Proving Temple's hypothesis for ¹Σ⁺, ³Σ⁺ and ³Π in CBe⁸⁺ at R = 1.25 bohr

Two electrons move in the continuum around fixed nuclei: C and Be are a distance R apart, where R = 1.25. In atomic units Ĥ = h₁ + h₂ + 1/r₁₂, with h = −∇²/2 − 6/r_C − 4/r_Be. Energies omit the nuclear repulsion, 24/1.25 = 19.2. The point group is C∞v, of whose rotations about the z axis only multiples of 45° are used to sort the states. In each of the sectors ¹Σ⁺ (totally symmetric), ³Σ⁺ and ³Π (transforming like x), the levels are E₀ ≤ E₁ ≤ …, with each multiplet counted once. How much repulsion must a bound on E₁ keep for Temple's inequality to bound E₀?

Bounds are rounded outwards (lower ones and ρ down, upper ones up). Gaps and widths come from the printed numbers, and the gaps are rounded up.

For a normalized ψ of K symmetrized correlated Gaussians, λ = ⟨Ĥ⟩ is an upper bound and r = (Ĥ − λ)ψ is the residual. If λ < ρ ≤ E₁, then (Ĥ − E₀)(Ĥ − ρ) ≥ 0, which gives Temple's E₀ ≥ λ − ‖r‖²/(ρ − λ). Even with half its kinetic energy, h is certified to stay above −44. So with T the electrons' kinetic energy and any s > 0, Ĥ + c ≥ (T + s)/2 for c = 88 + s/2. Dividing the product by Ĥ + c discounts the residual's short wavelengths, and gives the weighted bound E₀ ≥ λ − μ(ρ + c)/(ρ − λ) for a certified μ ≥ 2⟨r|(T + s)⁻¹|r⟩. Both norms are rounded up far enough to cover the rounding of λ.

The states of h below −3.27 are counted by the eigenvalues above 1 of its Birman–Schwinger kernel. Expanding that in 1300 Sturmians, with a bound on the rest, shows that eigenvalue number 19 is at most 0.968, so there are only 18: 8×σ + 4×π + δ. Gaussian orbitals |i⟩ approximate those, and 2×π + 3×σ more, marked °, allow for correlation. Bounds on their residuals prove h ≥ Σ eᵢ|i⟩⟨i| − 3.27(1 − P), where P projects on all 25. These are the main ones used below, with their radius about the centre of charge, their mean inverse distance from each kind of centre (which shows where they sit) and their e:

orbital | √⟨r²⟩ | ⟨1/r_C⟩ | ⟨1/r_Be⟩ | e
1σ | 0.570 | 5.99 | 0.81 | −21.220
2σ | 0.808 | 0.88 | 3.90 | −12.926
3σ | 0.775 | 1.63 | 1.53 | −7.875
1π | 0.914 | 1.48 | 0.87 | −7.619
4σ | 1.2 | 1.58 | 0.60 | −6.801
2π | 1.2 | 0.95 | 1.14 | −5.548
5σ | 1.6 | 0.66 | 1.14 | −5.170
3π | 1.9 | 0.75 | 0.56 | −3.952
6σ | 1.8 | 0.74 | 0.80 | −3.862
7σ | 1.5 | 0.87 | 0.92 | −3.687
4π | 1.7 | 0.70 | 0.73 | −3.377
5π° | 1.1 | 1.42 | 1.63 | −2.694
6π° | 1.2 | 2.12 | 1.07 | −0.884
10σ° | 1.2 | 2.97 | 0.93 | −0.502

Without repulsion a configuration has its bare energy, the sum of its e. A state with an electron outside P is only known to lie above −21.220 − 3.27 = −24.490, a ceiling on every bound from these orbitals. Bazley's projection restores part of the repulsion: by Cauchy–Schwarz, 1/r₁₂ is at least the operator that is (Q r₁₂ Q)⁻¹ on a set Q of configurations and 0 elsewhere, so that replacement lowers every level. A bound is set either by an eigenvalue of the matrix inside Q or by something left outside. Q starts from the lowest two configurations. Each later step adds the lowest one outside if that holds the bound down, and otherwise the one that gains most at that step. The first few give a certificate: with their bare energies D on a diagonal and a rounded matrix M ≥ Q r₁₂ Q, completing squares in D + M⁻¹ − x leaves as many negative ones as there are eigenvalues below x. That is done with the exact M⁻¹ and shown rounded, without terms under 0.0005, and rounding M and x can leave it a little below the table's row for the same configurations. The conclusions use each table's last row, and not these short certificates. Each table also shows how far below λ the two bounds on E₀ fall with that ρ, rounded up.

¹Σ⁺ has 11·12/2 (σ⊗σ) + 6·7/2 (π⊗π) + 1·2/2 (δ⊗δ) = 88 configurations. With K = 128 (9.3 s), λ = −38.8432801, ‖r‖² = 6.51, s = 20, c = 98 and μ = 4.38×10⁻⁶.

added to Q | its bare energy | ρ set by | ρ | ρ − λ | Temple gap | weighted gap
nothing |  | 1σ 2σ | −34.15 | 4.6932801 | 1.39 | 0.0000596
(1σ)² | −21.220 − 21.220 = −42.440 | 1σ 2σ | −34.15 | 4.6932801 | 1.39 | 0.0000596
1σ 2σ | −21.220 − 12.926 = −34.146 | Q's matrix | −33.34 | 5.5032801 | 1.19 | 0.0000515
1σ 3σ | −21.220 − 7.875 = −29.095 | Q's matrix | −33.32 | 5.5232801 | 1.18 | 0.0000513
1σ 5σ | −21.220 − 5.170 = −26.390 | Q's matrix | −33.31 | 5.5332801 | 1.18 | 0.0000513
2σ 3σ | −12.926 − 7.875 = −20.801 | Q's matrix | −33.31 | 5.5332801 | 1.18 | 0.0000513
2σ 4σ | −12.926 − 6.801 = −19.727 | Q's matrix | −33.31 | 5.5332801 | 1.18 | 0.0000513
all 88 |  | Q's matrix | −33.29 | 5.5532801 | 1.18 | 0.0000511

Dropping the repulsion already gives ρ > λ. For the first three, with x = −33.315:

rows of M | rows of M⁻¹, to four decimals | diagonal of D + M⁻¹ − x
0.367  −0.038  −0.068 | 2.7816  0.1207  0.2392 | −6.3434
−0.038  1.242  −0.185 | 0.1207  0.8363  0.1843 | 0.0053
−0.068  −0.185  0.884 | 0.2392  0.1843  1.1882 | 5.4082

The quadratic form is about −6.343(v₁ − 0.019v₂ − 0.038v₃)² + 5.417(v₃ + 0.035v₂)² + 0.0010v₂². Outside Q nothing is below 1σ 4σ at −28.021, so E₁ ≥ −33.315.

³Σ⁺ has 11·10/2 (σ⊗σ) + 6·5/2 (π⊗π) = 70 configurations. With K = 256 (33 s), λ = −33.2788842, ‖r‖² = 3.90, s = 20, c = 98 and μ = 5.22×10⁻⁶.

added to Q | its bare energy | ρ set by | ρ | ρ − λ | Temple gap | weighted gap
nothing |  | 1σ 3σ | −29.095 | 4.1838842 | 0.933 | 0.0000860
1σ 2σ | −21.220 − 12.926 = −34.146 | 1σ 3σ | −29.095 | 4.1838842 | 0.933 | 0.0000860
1σ 3σ | −21.220 − 7.875 = −29.095 | 1σ 4σ | −28.021 | 5.2578842 | 0.742 | 0.0000695
1σ 4σ | −21.220 − 6.801 = −28.021 | Q's matrix | −27.980 | 5.2988842 | 0.737 | 0.0000690
1σ 7σ | −21.220 − 3.687 = −24.907 | Q's matrix | −27.960 | 5.3188842 | 0.734 | 0.0000688
1σ 10σ° | −21.220 − 0.502 = −21.722 | Q's matrix | −27.930 | 5.3488842 | 0.730 | 0.0000684
1σ 6σ | −21.220 − 3.862 = −25.082 | Q's matrix | −27.901 | 5.3778842 | 0.726 | 0.0000681
all 70 |  | Q's matrix | −27.844 | 5.4348842 | 0.718 | 0.0000674

Dropping the repulsion already gives ρ > λ. For the first three, with x = −27.981:

rows of M | rows of M⁻¹, to four decimals | diagonal of D + M⁻¹ − x
1.247  −0.171  −0.027 | 0.8239  0.1546  0.0334 | −5.3411
−0.171  0.924  −0.060 | 0.1546  1.1158  0.0754 | 0.0018
−0.027  −0.060  0.943 | 0.0334  0.0754  1.0662 | 1.0262

The quadratic form is about −5.341(v₁ − 0.029v₂ − 0.006v₃)² + 1.026(v₃ + 0.074v₂)² + 0.0006v₂². Outside Q nothing is below 1σ 5σ at −26.390, so E₁ ≥ −27.981, against the table's −27.980.

³Π has 11·6 (σ⊗π) + 6·1 (π⊗δ) = 72 configurations. With K = 256 (52 s), λ = −27.56232, ‖r‖² = 5.51, s = 20, c = 98 and μ = 2.99×10⁻⁵. This ψ also reaches ³Φ, which Bazley's bound puts above −24.490.

added to Q | its bare energy | ρ set by | ρ | ρ − λ | Temple gap | weighted gap
nothing |  | 1σ 2π | −26.768 | 0.79432 | 6.94 | 0.00269
1σ 1π | −21.220 − 7.619 = −28.839 | 1σ 2π | −26.768 | 0.79432 | 6.94 | 0.00269
1σ 2π | −21.220 − 5.548 = −26.768 | Q's matrix | −25.986 | 1.57632 | 3.50 | 0.00137
1σ 5π° | −21.220 − 2.694 = −23.914 | Q's matrix | −25.953 | 1.60932 | 3.43 | 0.00134
1σ 4π | −21.220 − 3.377 = −24.597 | Q's matrix | −25.939 | 1.62332 | 3.40 | 0.00133
1σ 6π° | −21.220 − 0.884 = −22.104 | Q's matrix | −25.928 | 1.63432 | 3.38 | 0.00132
4σ 2π | −6.801 − 5.548 = −12.349 | Q's matrix | −25.926 | 1.63632 | 3.37 | 0.00132
all 72 |  | Q's matrix | −25.911 | 1.65132 | 3.34 | 0.00131

Dropping the repulsion already gives ρ > λ. For the first three, with x = −25.955:

rows of M | rows of M⁻¹, to four decimals | diagonal of D + M⁻¹ − x
0.900  −0.209  −0.044 | 1.1610  0.1966  0.0867 | −1.7230
−0.209  1.359  −0.283 | 0.1966  0.8061  0.1924 | −0.0069
−0.044  −0.283  1.231 | 0.0867  0.1924  0.8597 | 2.9007

The quadratic form is about 2.901(v₃ + 0.030v₁ + 0.066v₂)² − 1.726(v₁ − 0.111v₂)² + 0.0015v₂². Outside Q nothing is below 1σ 3π at −25.172, so E₁ ≥ −25.955, against the table's −25.953.

Below, E₀ is enclosed by λ and the smallest gap. Separate Ritz calculations bound E₁ from above. The width of E₀'s enclosure is given relative to the ionization energy (the ion's ground energy, from a separate trial function, less this level's upper bound: −21.213 + 38.843 = 17.630 for ¹Σ⁺, −21.213 + 33.278 = 12.065 for ³Σ⁺, −21.213 + 27.562 = 6.349 for ³Π).

sector | leading configurations of E₀ → E₁ (uncertified) | E₀ | width | E₁ | E₁ − E₀
¹Σ⁺ | (1σ)² (99%) → 1σ 2σ (over 99%) | [−38.8433312, −38.8432801] | 0.00029% | [−33.29, −33.251] | [5.553, 5.593]
³Σ⁺ | 1σ 2σ (over 99%) → 1σ 3σ (98%) | [−33.2789516, −33.2788842] | 0.00056% | [−27.844, −27.798] | [5.434, 5.481]
³Π | 1σ 1π (97%) → 1σ 2π (97%) | [−27.56363, −27.56232] | 0.021% | [−25.911, −25.847] | [1.651, 1.717]

The second Ritz value of ψ's Gaussians, −33.229 in ¹Σ⁺ and −27.784 in ³Σ⁺, is above E₁ and would be a false ρ. The lowest triplet is ³Σ⁺, as the same methods give ³Π ≥ −27.56363, ³Δ ≥ −24.934 and at least −24.490 in every other sector.